A correlation in the repulsive lattice gas on the edge-decorated diamond lattice

The infinite edge-decorated diamond lattice has sites A to F in each cell (x,y,z). The bonds are A–B, A–F(0,0,−1), B–C, B–D, B–E(−1,0,0), C–F(0,−1,0), D–F, E–F and their translates, where a bare letter means cell 0. Each site holds n = 0 or 1 particles. The Boltzmann weight has a factor (1/3)^(nᵢnⱼ) for each bond and 3^nᵢ for each site. Bound ⟨nᵢnⱼ⟩ on sites A and B, averaged over the lattice's symmetries, in any periodic Gibbs state.

Bounds are rounded outwards (lower ones down, upper ones up), and the gaps between them come from the printed numbers.

Averaging over lattice symmetries keeps a state Gibbs. In a Gibbs state any finite set of free sites has Boltzmann probabilities given its boundary (the Dobrushin–Lanford–Ruelle equations), but the boundary's distribution is unknown. So any quantity's average lies between its least and greatest conditional mean, and terms that average to zero by symmetry may be added to it first. The tables give these conditional means, with one boundary state for each distinct row of means, and in each ⟨X⟩ is the wanted average.

Let site 0 = B be free, with the boundary 1 = A, 2 = C, 3 = D, 4 = E(−1,0,0). Take X = (n₀n₁ + n₀n₂ + n₀n₃ + n₀n₄)/4.
boundary | odds 0:1 | X
0000 | 1:3 | 0
0001 | 1:1 | 1/8
0111 | 9:1 | 3/40
1111 | 27:1 | 1/28
X is least at 0000, so ⟨X⟩ ≥ 0. X is greatest at 0001, so ⟨X⟩ ≤ 1/8.

Let sites 0 = A and 1 = B be free, with the boundary 2 = F(0,0,−1), 3 = C, 4 = D, 5 = E(−1,0,0). Take X = n₀n₁, Y = (n₁n₃ + n₁n₄ + n₁n₅)/3, V = n₀ and W = (n₃ + n₄ + n₅)/3. By symmetry ⟨X⟩ = ⟨Y⟩ and ⟨V⟩ = ⟨W⟩.
boundary | odds 00:01:10:11 | X | Y | V | W | X − (2/7)(X − Y) − (1/7)(V − W) | X − (11/28)(X − Y) − (4/31)(V − W)
0000 | 1:3:3:3 | 3/10 | 0 | 3/5 | 0 | 0.129 | 909/8680
0001 | 1:1:3:1 | 1/6 | 1/9 | 2/3 | 1/3 | 0.103 | 0.102
0011 | 3:1:9:1 | 1/14 | 2/21 | 5/7 | 2/3 | 1/14 | 0.075
0111 | 9:1:27:1 | 1/38 | 1/19 | 14/19 | 1 | 1/14 | 0.071
1000 | 1:3:1:1 | 1/6 | 0 | 1/3 | 0 | 1/14 | 0.058
1001 | 3:3:3:1 | 1/10 | 2/15 | 2/5 | 1/3 | 0.100 | 0.104
1011 | 9:3:9:1 | 1/22 | 4/33 | 5/11 | 2/3 | 0.097 | 0.103
1111 | 27:3:27:1 | 1/58 | 2/29 | 14/29 | 1 | 0.106 | 0.104
X − (2/7)(X − Y) − (1/7)(V − W) is least at 0011, 0111 and 1000, so ⟨X⟩ ≥ 1/14. X − (11/28)(X − Y) − (4/31)(V − W) is greatest at 0000, so ⟨X⟩ ≤ 909/8680.

Let sites 0 = F(0,0,−1), 1 = A and 2 = B be free, with the boundary 3 = C(0,1,−1), 4 = D(0,0,−1), 5 = E(0,0,−1), 6 = C, 7 = D, 8 = E(−1,0,0). Take X = (n₀n₁ + n₁n₂)/2, Y = n₁, V = (n₃ + n₄ + n₅ + n₆ + n₇ + n₈)/6 and W = (n₀n₃ + n₀n₄ + n₀n₅ + n₂n₆ + n₂n₇ + n₂n₈)/6. By symmetry ⟨Y⟩ = ⟨V⟩ and ⟨X⟩ = ⟨W⟩.
boundary | odds 000:001:010:011:100:101:110:111 | X | Y | V | W | X − (11/73)(Y − V) − (17/50)(X − W) | X − (3/19)(Y − V) − (11/15)(X − W)
000000 | 1:3:3:3:3:9:3:3 | 3/14 | 3/7 | 0 | 0 | 561/7300 | −0.011
000001 | 1:1:3:1:3:3:3:1 | 3/16 | 1/2 | 1/6 | 1/16 | 0.095 | 0.043
000011 | 3:1:9:1:9:3:9:1 | 1/6 | 5/9 | 1/3 | 1/18 | 0.095 | 0.050
000111 | 9:1:27:1:27:3:27:1 | 5/32 | 7/12 | 1/2 | 1/32 | 0.101 | 0.051
001001 | 3:3:9:3:3:3:3:1 | 1/7 | 4/7 | 1/3 | 5/42 | 0.099 | 0.088
001011 | 9:3:27:3:9:3:9:1 | 7/64 | 5/8 | 1/2 | 7/64 | 0.091 | 0.0896
001111 | 27:3:81:3:27:3:27:1 | 4/43 | 28/43 | 2/3 | 11/129 | 0.093 | 0.0898
011011 | 27:9:81:9:9:3:9:1 | 5/74 | 25/37 | 2/3 | 11/111 | 0.077 | 0.089
011111 | 81:9:243:9:27:3:27:1 | 19/400 | 7/10 | 5/6 | 91/1200 | 0.077 | 0.089
111111 | 243:27:729:27:27:3:27:1 | 7/271 | 196/271 | 1 | 29/542 | 0.077 | 925/10298
X − (11/73)(Y − V) − (17/50)(X − W) is least at 000000, so ⟨X⟩ ≥ 561/7300. X − (3/19)(Y − V) − (11/15)(X − W) is greatest at 111111, so ⟨X⟩ ≤ 925/10298.

Let sites 0 = A, 1 = B and 2 = C be free, with the boundary 3 = F(0,0,−1), 4 = D, 5 = E(−1,0,0), 6 = F(0,−1,0). Take X = (n₀n₁ + n₁n₂)/2, Y = n₀n₂, V = (n₀n₄ + n₀n₅ + n₂n₄ + n₂n₅)/4 and W = (n₁n₄ + n₁n₅)/2. By symmetry ⟨Y⟩ = ⟨V⟩ and ⟨X⟩ = ⟨W⟩.
boundary | odds 000:001:010:011:100:101:110:111 | X | Y | V | W | X − (7/48)(Y − V) − (4/13)(X − W) | X − (7/39)(Y − V) − (4/17)(X − W)
0000 | 1:3:3:3:3:9:3:3 | 3/14 | 3/7 | 0 | 0 | 0.086 | 0.087
0001 | 1:1:3:1:3:3:3:1 | 3/16 | 1/4 | 0 | 0 | 0.093 | 0.09851
0010 | 1:3:1:1:3:9:1:1 | 1/10 | 1/2 | 7/20 | 1/10 | 0.0781 | 0.073
0011 | 3:3:3:1:9:9:3:1 | 3/32 | 5/16 | 9/32 | 1/8 | 0.099 | 0.095
0110 | 3:9:1:1:9:27:1:1 | 1/26 | 7/13 | 19/26 | 1/13 | 0.0783 | 0.082
0111 | 9:9:3:1:27:27:3:1 | 3/80 | 7/20 | 3/5 | 1/10 | 0.093 | 0.097
1001 | 3:3:9:3:3:3:3:1 | 1/7 | 1/7 | 0 | 0 | 341/4368 | 0.084
1011 | 9:9:9:3:9:9:3:1 | 1/13 | 5/26 | 11/52 | 2/13 | 0.103 | 0.098
1111 | 27:27:9:3:27:27:3:1 | 1/31 | 7/31 | 29/62 | 4/31 | 0.097 | 0.098
X − (7/48)(Y − V) − (4/13)(X − W) is least at 1001, so ⟨X⟩ ≥ 341/4368. X − (7/39)(Y − V) − (4/17)(X − W) is greatest at 0001, so ⟨X⟩ ≤ 0.0986.

Using every such identity gives a linear program for the boundary states' probabilities. Each row below adds one set of free sites, which replaces any that it contains. Gaps are relative to |⟨nᵢnⱼ⟩|, which is 0.0849 at the last row's midpoint.
region added | unknowns | ⟨nᵢnⱼ⟩ ≥ | ⟨nᵢnⱼ⟩ ≤ | gap | time
each single site | 8 | 0.054 | 0.096 | 49% | 0.01 s
A, B | 8 | 0.0774 | 0.0869 | 11% | <0.01 s
A, B, C | 9 | 0.0817 | 0.0855 | 4.5% | <0.01 s
F(0,0,−1), A, B | 22 | 0.0817 | 0.0855 | 4.5% | 0.02 s
A, B, C, D | 21 | 0.0817 | 0.0855 | 4.5% | 0.02 s
E(−1,0,0), A, B, C, D | 18 | 0.0817 | 0.0855 | 4.5% | 0.02 s
E(−1,0,0), F(−1,0,0), A, B, C, D | 20 | 0.08449 | 0.08516 | 0.79% | 0.02 s
D(0,0,−1), F(0,0,−1), A(0,1,−1), B(0,1,−1), C(0,1,−1), D(0,1,−1), A | 44 | 0.08475 | 0.08503 | 0.33% | 0.08 s
D(0,0,−1), F(0,0,−1), E(−1,1,−1), A(0,1,−1), B(0,1,−1), C(0,1,−1), D(0,1,−1), A | 40 | 0.08482 | 0.08503 | 0.25% | 0.1 s
D(0,0,−1), E(0,0,−1), F(0,0,−1), E(−1,1,−1), A(0,1,−1), B(0,1,−1), C(0,1,−1), D(0,1,−1), A | 13 | 0.08482 | 0.08503 | 0.25% | 0.05 s

In row 9, the range is [0.0670, 0.1465] from one region and its own symmetries alone, [0.0842, 0.0872] with identities between single sites and [0.0848, 0.0851] with those between pairs. The largest shifts, in total variation, that each neighbour alone can cause in a site's distribution sum to as much as 4×1/4 = 1.00, so Dobrushin's criterion does not apply. With the weight (1/3)^(nᵢnⱼ) changed to w^(nᵢnⱼ), row 9 gives [0.0124, 0.0125] at w = 1/8, [0.0301, 0.0303] at w = 1/5, [0.1876, 0.1879] at w = 1/2 and [0.3123, 0.3124] at w = 2/3.